Is there a gap in a qutrit chain with the moves 022 ↔ 112 ↔ 120 and 100 ↔ 111?

Each site of an infinite chain has the states |0⟩, |1⟩, |2⟩, and H = Σhᵢ, where hᵢ acts on 3 consecutive sites as P₁ + P₂, with orthogonal projectors on
P₁: |022⟩ − 3|112⟩ + |120⟩
P₂: 2|100⟩ + |111⟩
Bound Δ, the infimum of the positive spectrum over all finite defects and domain walls between zero-energy states.

All bounds are rounded outwards (lower ones down, upper ones up). The percentage width comes from the printed bounds, as does the percentage after “at least”, which is rounded down.

Up to period 3, the repeating patterns on which no term acts are 0, 2, 01, 02, 12, 002, 011, 021 and 122.

Upper bounds. H maps a finite defect in such patterns only to other shapes and positions of it, and any positive level among these is at least Δ (z is the Bloch phase per step, tried at ±1). A search of hundreds of defects for low levels gave these examples:
- …000 110 0101…, …000 1111 1010…, …000 1001 1010…, …000 11100 0101… and …000 10000 0101… form a closed class, which stays in place. On it 5H = [[4,2,0,0,0], [2,3,2,2,0], [0,2,4,0,0], [0,2,0,5,2], [0,0,0,2,4]]. Here there is 1 zero mode, and the next level is at most 0.5354, a root of 125x³ − 400x² + 395x − 116.
- …0101 1 2020…, …1010 02 2020…, …0101 20 0202…, …1010 22 2020… and …0101 112 2020… form a closed class, which travels in steps of 2. On it 55H = [[50,−15,−15,5,−15], [−15,49,5,0,22z], [−15,5,5,0,0], [5,0,0,5,−15], [−15,22z⁻¹,0,−15,56]]. At z = −1 there are 2 zero modes, and the next level is at most 0.3642, a root of 605x³ − 1815x² + 1627x − 381.
- …000 220001 222… belongs to a closed class of 17 shapes, which stays in place. Here there are 5 zero modes, and the next level is at most 0.3306.
- …1212 000… reaches more than 1000 shapes. Keeping 3, 10, 40, 200, 1000 of them, always adding the narrowest neighbour (widths up to 3, 4, 7, 10, 14), and minimizing ⟨H²⟩/⟨H⟩, which ignores zero modes, gives Δ ≤ 0.713, 0.385, 0.286, 0.254, 0.241.

On 4 sites, h₁+h₂ splits the strings on which it acts into connected classes:
0022 0112 0120 (and 3 more with this spectrum): [[1,−3,1], [−3,9,−3], [1,−3,1]]/11, eigenvalues 0 (×2), 1
0100 0111 (and 2 more with this spectrum): [[4,2], [2,1]]/5, eigenvalues 0, 1
0220 1002 1022 1112 1120 1200: [[5,0,0,0,−15,5], [0,44,0,22,0,0], [0,0,5,−15,5,0], [0,22,−15,56,−15,0], [−15,0,5,−15,50,−15], [5,0,0,0,−15,5]]/55, characteristic polynomial x³(x − 1)(605x² − 1210x + 461), eigenvalues 0 (×3), (55 − 12√5)/55, 1, (55 + 12√5)/55
1001 1100 1111: [[4,0,2], [0,4,2], [2,2,2]]/5, eigenvalues 0, 4/5, 6/5

On 5 sites, h₁+h₂+h₃ has these lowest classes:
00220 01002 01022 01112 01120 01200 (and 2 more with this spectrum): [[5,0,0,0,−15,5], [0,44,0,22,0,0], [0,0,5,−15,5,0], [0,22,−15,56,−15,0], [−15,0,5,−15,50,−15], [5,0,0,0,−15,5]]/55, characteristic polynomial x³(x − 1)(605x² − 1210x + 461), eigenvalues 0 (×3), (55 − 12√5)/55, 1, (55 + 12√5)/55
01001 01100 01111 (and 2 more with this spectrum): [[4,0,2], [0,4,2], [2,2,2]]/5, eigenvalues 0, 4/5, 6/5
the 10 strings connected to 02200: eigenvalues 0 (×4), 0.399, 0.578, 4/5, 1.00, …
02202 10022 10112 10120 10222 11122 11202 12002: [[5,0,0,0,0,0,−15,5], [0,49,−15,5,0,22,0,0], [0,−15,45,−15,0,0,0,0], [0,5,−15,5,0,0,0,0], [0,0,0,0,5,−15,5,0], [0,22,0,0,−15,56,−15,0], [−15,0,0,0,5,−15,50,−15], [5,0,0,0,0,0,−15,5]]/55, characteristic polynomial x⁴(6655x⁴ − 26620x³ + 37862x² − 22484x + 4623), eigenvalues 0 (×4), 0.459, 0.864, 1.14, 1.54
10000 10011 11001 11100 11111: [[4,0,0,2,0], [0,4,0,0,2], [0,0,4,0,2], [2,0,0,5,2], [0,2,2,2,3]]/5, characteristic polynomial x(5x − 4)(125x³ − 400x² + 395x − 116), eigenvalues 0, 0.535, 4/5, 1.13, 1.54

A short certificate, checked exactly, is M = 0.47{h₁,h₂} + 0.34{h₂,h₃} + 0.19{h₃,h₄} + 0.64{h₁,h₃} + 0.36{h₂,h₄} + {h₁,h₄} + ΣᵢΣ_P aᵢ(P) Pᵢ ≥ 0, where h = ΣP:
projector | a₁, a₂, a₃, a₄ | 1 − Σa
P₁ | 0.13, 0.32, 0.31, 0.15 | 0.09
P₂ | 0.3, 0.17, 0.28, 0.16 | 0.09
The anticommutators have total weight 1 at each distance up to 3, as in H², and farther terms commute and have products ≥ 0. So the translates of M add up to at most H² − 0.09H, and Δ ≥ 0.09.

Lower bounds. Let εₘ be the least nonzero level of m consecutive terms with open ends. Terms more than 2 apart commute, so their products are ≥ 0, and ‖h‖ ≤ 1. Squaring the block and adding its translates, as Knabe did, then gives Δ ≥ (mεₘ − 2²)/(m − 2), which no length below makes positive. More flexibly, a semidefinite program makes Σᵢⱼhᵢhⱼ/(m − |i − j|) − γΣhᵢ/m + Y⊗1 − 1⊗Y ≥ 0 on the block, where Y acts on the excited states of m − 1 terms, within each class of strings that they connect. Over all translates Y cancels and only distant products are missing, so H² ≥ γH and Δ ≥ γ.
m | largest matrix | εₘ ≥ | in the class of | unknowns in Y | γ | seconds
3 | 10 | 0.3992 | 02200 | 16 | 0.0622 | 0.1
4 | 17 | 0.3305 | 022000 | 94 | 0.157 | 0.4
5 | 28 | 0.2998 | 0220000 | 497 | 0.217 | 2
6 | 46 | 0.2802 | 02200000 | 2492 | 0.223 | 12

What mattered at m = 5. Each version of that inequality is limited by a worst block state (uncertified), whose products at distance 0, 1, … add up to about the best γ, in units of its energy. With Y = 0 it has 14, 7, 33, 22, 24% of its energy on successive terms, whereas Y forces equal shares.
version | % of its energy in the leading parts of h | products by distance | γ
Y = 0 | P₁: 51, P₂: 49 | 1.0000, −0.3289, −0.6921, 0.0305, 0.0055 | 0.0149
no products beyond distance 2 | P₂: 100 | 1.0000, −0.0900, −0.8356 | 0.0744
full | P₁: 52, P₂: 48 | 1.000, −0.392, −0.425, 0.026, 0.008 | 0.217

So 0.223 ≤ Δ ≤ 0.241, a width of 7.5% of the upper bound. The level ε₆ exceeds Δ by at least 16%.